How low can the energy of XeO₃ go?

78 nonrelativistic electrons move in the continuum among 4 fixed point nuclei: one of charge 54 and three of charge 8. All Coulomb terms are included. E is the infimum of the ground-state energy, in hartrees, over all positions of the nuclei. Bound it by hand.

Final and intermediate bounds are rounded outwards (lower ones down, upper ones up) unless marked ≈, with the constant K rounded down. Gaps come from the printed bounds.

1. The united atom. Drop every repulsion, and give a nucleus of charge Z the share Z/78 of the kinetic energy. The Hamiltonian becomes an average of bare atoms of charge 78, whose shells fill as 2, 8, 18, 32, 18:
E ≥ −3042·(2 + 8/4 + 18/9 + 32/16 + 18/25) ≥ −26530.

2. The nearest nucleus. The potential is linear in each nuclear charge, so at worst each is 0 or 54. By Baxter's inequality the whole potential energy is at least −Σ 109/dᵢ, where dᵢ is electron i's distance from the nearest nucleus. The kinetic energy at density ρ is at least K∫ρ^(5/3) (Lieb–Thirring), with K = 2.23 (Frank, Hundertmark, Jex and Nam), and Kρ^(5/3) − Wρ ≥ −cW₊^(5/2) with c = 0.4(0.6/K)^(3/2). Here c ≤ 0.0559. For W = 109/d − 109/0.14, ∫W₊^(5/2) ≤ 4·(5π²/4)·109^(5/2)·√0.14 ≤ 2291000, so
E ≥ −0.0559·2291000 − 78·109/0.14 ≥ −188800.

3. Teller's theorem. By Lieb and Oxford, Σ 1/rᵢⱼ averages at least the Hartree energy D less 1.68∫ρ^(4/3). Since 1.68ρ^(4/3) ≤ 0.1ρ^(5/3) + 0.84²ρ/0.1, that costs 0.84²·78/0.1 ≤ 550.4 and leaves K = 2.13, with c ≤ 0.0599. What remains is a Thomas–Fermi functional, in which atoms never bind, so each nucleus can be treated alone. The tangent to D at a cloud that screens Z/r to W = Z/(r(1 + ar)²) costs 0.4Z²a, and ∫W^(5/2) = (35π²/32)Z^(5/2)/√a.
Xe, with a = 3.3: 0.4·54²·3.3 + 0.0599·(35π²/32)·54^(5/2)/√3.3 ≤ 11480
O, with a = 1.7: 0.4·8²·1.7 + 0.0599·(35π²/32)·8^(5/2)/√1.7 ≤ 133.3
So E ≥ −11480 − 3·133.3 − 550.4 ≥ −12440.

4. Separate atoms as the trial state. For this bound, take the fillings 1s² 2p⁶ 2s² 3d¹⁰ 3s² 3p⁶ 4f¹⁴ 4s² 4p⁶ 4d⁴ and 1s² 2p⁶, which needn't be the atom's own. Average over determinants and drop exchange. By Newton's theorem each pair repels by at most ⟨1/r⟩ of its later member, so each subshell sees a point charge Z* and can be hydrogenic. Within a nodeless one there is a further factor 1 − C(4n, 2n)/16ⁿ, at most 5/8 for 1s, 0.73 for 2p, 0.78 for 3d and 0.81 for 4f. Some combination of hydrogenic 3d and 4d is orthogonal to the 3d already chosen, and serves as 4d with energy at most −Z*²/32; likewise for 2s, 3s, 3p, 4s and 4p.
Xe 1s²: Z* = 54 − 5/16 = 53.6875, energy −2·53.6875²/2 ≤ −2882
Xe 2p⁶: Z* = 54 − 2 − 2.5·0.73 = 50.175, energy −6·50.175²/8 ≤ −1888
Xe 2s²: Z* = 54 − 8 − 0.5 = 45.5, energy −2·45.5²/8 ≤ −517
Xe 3d¹⁰: Z* = 54 − 10 − 4.5·0.78 = 40.49, energy −10·40.49²/18 ≤ −910
Xe 3s²: Z* = 54 − 20 − 0.5 = 33.5, energy −2·33.5²/18 ≤ −124
Xe 3p⁶: Z* = 54 − 22 − 2.5 = 29.5, energy −6·29.5²/18 ≤ −290
Xe 4f¹⁴: Z* = 54 − 28 − 6.5·0.81 = 20.735, energy −14·20.735²/32 ≤ −188
Xe 4s²: Z* = 54 − 42 − 0.5 = 11.5, energy −2·11.5²/32 ≤ −8.2
Xe 4p⁶: Z* = 54 − 44 − 2.5 = 7.5, energy −6·7.5²/32 ≤ −10
Xe 4d⁴: Z* = 54 − 50 − 1.5 = 2.5, energy −4·2.5²/32 ≤ −0.78
O 1s²: Z* = 8 − 5/16 = 7.6875, energy −2·7.6875²/2 ≤ −59.09
O 2p⁶: Z* = 8 − 2 − 2.5·0.73 = 4.175, energy −6·4.175²/8 ≤ −13.07
Adding the atoms, E ≤ −6817.98 − 3·72.16 ≤ −7030.

Result: −12440 ≤ E ≤ −7030. Relative to the trial state's total binding, 7030, the gaps are 277% (united atom), 2586% (Baxter and Lieb–Thirring) and 77.0% (Teller). Step 1 isn't extensive: for 5 copies of XeO₃ the united atom gives −76050·(2 + 8/4 + 18/9 + 32/16 + 50/25 + 72/36 + 98/49 + 110/64) ≈ −1195000, below step 2's −944000.